The 1sσ level of He⁺ beside an antiproton at R = 2 bohr

An electron in ℝ³ has H = −½Δ − 2/r_A + 1/r_B in atomic units, with A and B fixed 2 apart. In ξ = (r_A+r_B)/2 and η = (r_B−r_A)/2, 1sσ has axial angular momentum m = 0, no node in ξ and no node in η. We enclose the 1sσ eigenvalue E.

Bounds are rounded outwards (lower ones down, upper ones up). Gaps and percentages come from the printed numbers, unless stated otherwise.

At R = 0 the level is the 1s state of charge 1, at −1/2. At large R, 1sσ becomes A's n = 1 parabolic state with n₁ = 0, n₂ = 0, at −2. The multipole series −2 + 1/R estimates −1.5000, without proof.

With E = −(1/2)p², 2r_Ar_B(H−E) splits into
X = −∂(ξ²−1)∂ + p²(ξ²−1) − 2ξ on ξ > 1 and Y = −∂(1−η²)∂ + p²(1−η²) − 6η on |η| < 1.
Let α be X's lowest eigenvalue, and β Y's lowest. Both grow with p, and they cancel at the p of 1sσ. So any p and λ with α ≥ λ ≥ −β prove E ≥ −(1/2)p², and the reverse inequalities prove the reverse.

For a lower bound take p = 1.74 and λ = 1.88, and put ν = 2/2p = 50/87 and x = 3.48(ξ−1). Expand in Laguerre functions, f = e^(−x/2) Σ cₖLₖ(x). X is the diagonal 6.96(k+1/2) − ν(ν−1) − 2, plus D†D with D = x d/dx + x/2 + 37/87. D†D is a sum of squares that link neighbouring k. Dropping the squares that reach k ≥ 2 can only lower X − 1.88. It leaves a diagonal tail ≥ 13.7 and this form, exact in the proof and rounded here:
−0.1556c₀² + 6.804c₁² + (−0.4253c₀ + c₁)².
Gaussian elimination, here and below on the exact form, gives the pivots 0.0253 (c₀), 0.652 (c₁). Each negative one counts an eigenvalue under λ, and with no negative pivot, α ≥ 1.88.

On series Σ (2l+1)uₗPₗ(η) of Legendre polynomials, Y + 1.88 has the form Σ [(2l+1)(l²+l−4.12)uₗ² + 6(l+1)(uₗ−uₗ₊₁)² + 3.0276(l+1)(l+2)(uₗ−uₗ₊₂)²/(2l+3)]. Dropping the squares that reach l ≥ 6 leaves a tail ≥ 37.88 and this symmetric 6×6 band matrix:
l | diagonal | to l+1 | to l+2 | pivot
0 | 3.898 | −6 | −2.018 | 3.90
1 | 15.27 | −12 | −3.633 | 6.04
2 | 46.61 | −18 | −5.190 | 7.77
3 | 107.5 | −24 | −6.728 | 10.9
4 | 202.1 | −30 | – | 36.4
5 | 321.4 | – | – | 231
With no negative pivot, β ≥ −1.88 and E ≥ −(1/2)(1.74)² ≥ −1.514.

For an upper bound keep every square, but set the coefficients with k ≥ 2 or l ≥ 6 to zero, which can only raise α and β. At p = 1.73, λ = 1.88 and ν = 100/173, X − 1.88 gives
−0.1761c₀² + 6.744c₁² + (−0.4220c₀ + c₁)² + (−1.422c₁)²,
which is about −0.076 at (c₀, c₁) = (12, 1), so α < 1.88. Y + 1.88 gives Σ [(2l+1)(l²+l−4.12)uₗ² + 6(l+1)(uₗ−uₗ₊₁)² + 2.9929(l+1)(l+2)(uₗ−uₗ₊₂)²/(2l+3)], which is about −16 at (u₀, u₁, u₂, u₃, u₄, u₅) = (50, 29, 11, 3, 1, 0). So β < −1.88 and E < −1.496.

Keeping N Laguerre and L Legendre terms, and tuning p, gives these bounds on E. The spreads are the distances between the two bounds on α, and on β, at the true p.
N | L | α spread | β spread | lower | upper | gap/(−E) | time
0 | 0 | – | – | −7.63 | none | – | 5 ms
2 | 2 | 0.005 | 4 | −4.47 | −1.12 | 222% | 7 ms
2 | 4 | 0.005 | 0.2 | −1.603 | −1.502 | 6.7% | 7 ms
2 | 6 | 0.005 | 0.0007 | −1.5117 | −1.5090 | 0.18% | 6 ms
3 | 8 | 0.0002 | 5×10⁻⁷ | −1.50946 | −1.50933 | 0.0086% | 6 ms
4 | 8 | 2×10⁻⁵ | 5×10⁻⁷ | −1.5093653 | −1.5093567 | 0.00057% | 8 ms
5 | 8 | 2×10⁻⁶ | 5×10⁻⁷ | −1.5093594 | −1.5093582 | 8.0×10⁻⁵% | 6 ms
6 | 10 | 2×10⁻⁷ | 1×10⁻¹⁰ | −1.509358554 | −1.509358458 | 6.4×10⁻⁶% | 7 ms
The first row, with no squares, solves 2p + 1/p − 1/p² = 8. With long cuts but one whole group of squares omitted, the bound is −2.57 without p²(1−η²) (70% too low), −2.55 without 6(1−η) (69% too low) and −1.596 without D†D (5.7% too low). The estimate −1.5000 was 0.62% too high.

Uncertified, the eigenfunctions of X and Y for 1sσ have ⟨ξ⟩ = 1.263, ⟨ξ²⟩ = 1.665, ⟨η⟩ = 0.768 and ⟨η²⟩ = 0.640. So ⟨1/r_A⟩ = (1.263 + 0.768)/(1.665 − 0.640) = 1.98, ⟨1/r_B⟩ = (1.263 − 0.768)/(1.665 − 0.640) = 0.483. Their unrounded values give ⟨−½Δ⟩ = 1.97 and, by the virial theorem, dE/dR = −0.23.

Changing the number of ξ nodes from 0, cuts that reach a gap of 0.01% before rounding give:
level | ξ, η nodes | p | N | L | E
1sσ | 0, 0 | 1.7 | 3 | 7 | [−1.5095, −1.5093]
2sσ | 1, 0 | 0.71 | 7 | 6 | [−0.25055, −0.25052]
3sσ | 2, 0 | 0.42 | 12 | 6 | [−0.089298, −0.089294]
4sσ | 3, 0 | 0.30 | 16 | 5 | [−0.044560, −0.044556]
5sσ | 4, 0 | 0.23 | 21 | 5 | [−0.026516, −0.026514]
Written as −1/(2(n−δ)²), their midpoints have the quantum defects δ ≈ 0.424, 0.587, 0.634, 0.650 and 0.658.